Ground-state energy of soft matter in the plane with the dome-shaped repulsion max(0, 1 − (r/1.9)²)²

Identical classical particles lie in the plane at mean density 1, with the pair energy v(r) = max(0, 1 − (r/1.9)²)². They may coincide. Bound e₀, the infimum of the energy per particle e over all periodic configurations, with any cell and any number of particles in it.

Bounds are rounded outwards (lower ones down, upper ones up). Unless stated otherwise, gaps come from the printed bounds, and shares of the gap are rounded so that they add up.

Poisson summation gives, for any smooth and rapidly falling radial h,
e = [ĥ(0) − h(0)]/2 + ½ Σ n (v − h)(r) + ½ Σ m ĥ(k),
where n is the mean number of partners at distance r, m ≥ 0 is the Bragg intensity at |k| > 0 (1 for each reciprocal vector of a lattice), and transforms use exp(−2πik·x). The first term is Cohn and Kumar's bound if h ≤ v and ĥ ≥ 0. Numerically v̂(0) = 3.7804, and v̂ dips to −0.11 at k = 0.64, so h = v isn't allowed. The triangular crystal has its first Bragg shell at 1.075, and putting that at the dip would take (1.075/0.64)² = 2.8 particles per site.

The best trial crystal from a wider scan, and four of its rivals, with each pair on a site costing v(0) = 1. Both v and e use the unrounded r, and e covers all shells, with the tail bounded.
crystal | per site | first three r (n) on other sites | v(r) | e, at most
triangular | 3 | 1.861 (18), 3.224 (18), 3.722 (18) | 0.00163, 0, 0 | 1.0148
square | 3 | 1.732 (12), 2.449 (12), 3.464 (12) | 0.0286, 0, 0 | 1.172
triangular | 2 | 1.52 (12), 2.632 (12), 3.039 (12) | 0.130, 0, 0 | 1.279
square | 2 | 1.414 (8), 2 (8), 2.828 (8) | 0.199, 0, 0 | 1.296
kagome | 1 | 0.931 (4), 1.612 (4), 1.861 (6) | 0.578, 0.0786, 0.00163 | 1.318
Thick alternating slabs of two crystals do better: triangular with 3 per site (volume 0.97 per particle, e ≤ 1.04311) and triangular with 2 per site (volume 1.33 per particle, e ≤ 0.63351). The lever rule gives them 11/12 and 1/12 of the particles, so e₀ ≤ 1.0090.

A certificate of degree 3. With x = 0.3πr² and y = πk²/0.3, the transform takes x, x², x³ times e⁻ˣ to 1 − y, 2 − 4y + y², 6 − 18y + 9y² − y³ times 0.3^(−1) e⁻ʸ. So
h = (0.999 + 0.0975x + 0.0362x² − 0.0497x³) e⁻ˣ has
ĥ = 0.3^(−1) (0.8707 + 0.6523y − 0.4111y² + 0.0497y³) e⁻ʸ.
Interval arithmetic proves h ≤ v and ĥ ≥ 0. It's nearly tight at r = 0 (v = 1.000, h = 0.9990), r = 1.8 (v = 0.01050, h = 0.01034) and k = 0.66 (ĥ = 0.00033). With ĥ(0) = 2.9023 it gives e₀ ≥ 0.951.

Higher degrees, verified in the same way, with the best of five widths. Gaps are relative to the correlation energy, 0.8812, by which the upper bound undercuts the 1.8902 of uncorrelated particles. The shells (uncertified) are the first with a weight over 0.001 in the relaxed optimum, the cheapest n, m ≥ 0 that obey Poisson's formula to that degree. No configuration need have them.
degree | x/πr² | r (n) | k (m) | lower bound | gap | seconds (for that width)
3 | 0.3 | 0 (1.73), 1.8 (17.6) | 0.664 (6.69) | 0.9551 | 6.1% | 0.04
7 | 0.3 | 0 (1.81), 1.805 (17), 3.243 (27.8) | 0.642 (6.05), 1.176 (13.4) | 0.9878 | 2.4% | 0.06
15 | 0.25 | 0 (1.82), 1.805 (16.9), 3.131 (17.4) | 0.64 (6), 1.11 (6.24) | 0.9911 | 2.0% | 0.1
27 | 0.5 | 0 (1.82), 1.805 (16.9), 3.127 (16.9) | 0.64 (6), 1.108 (6) | 0.9912 | 2.0% | 0.1
Degree 41 gave no better verified bound. So 0.9912 ≤ e₀ ≤ 1.0090.

The gap, from unrounded values, shell by shell in the best trial state (within a slab, m is multiplied by its density):
crystal, per site | shell | n or m | share of gap
triangular, 3 | r = 0 | 2 | under 0.1%
triangular, 3 | r = 1.833 | 18 | 21.6%
triangular, 3 | k = 0.63 | 6.19 | 7.0%
triangular, 3 | k = 1.091 | 6.19 | 0.4%
triangular, 2 | r = 0 | 1 | under 0.1%
triangular, 2 | r = 1.753 | 12 | 4.1%
triangular, 2 | k = 0.659 | 4.51 | 1.4%
triangular, 2 | k = 1.141 | 4.51 | 0.1%
The density difference between the slabs, which is intensity near k = 0, supplies 64.5%. Farther shells supply 0.9%.

The last h also proves e₀ ≥ 1.4912ρ − 0.5 at every density ρ. If no two particles are closer than r₀, h ≤ v is only needed beyond it, and degree 41 gives e ≥ 0.9921 for r₀ = 0.05, e ≥ 0.9952 for r₀ = 0.1 and e ≥ 1.0322 for r₀ = 0.2. So no configuration that keeps all particles 0.2 apart can reach e₀.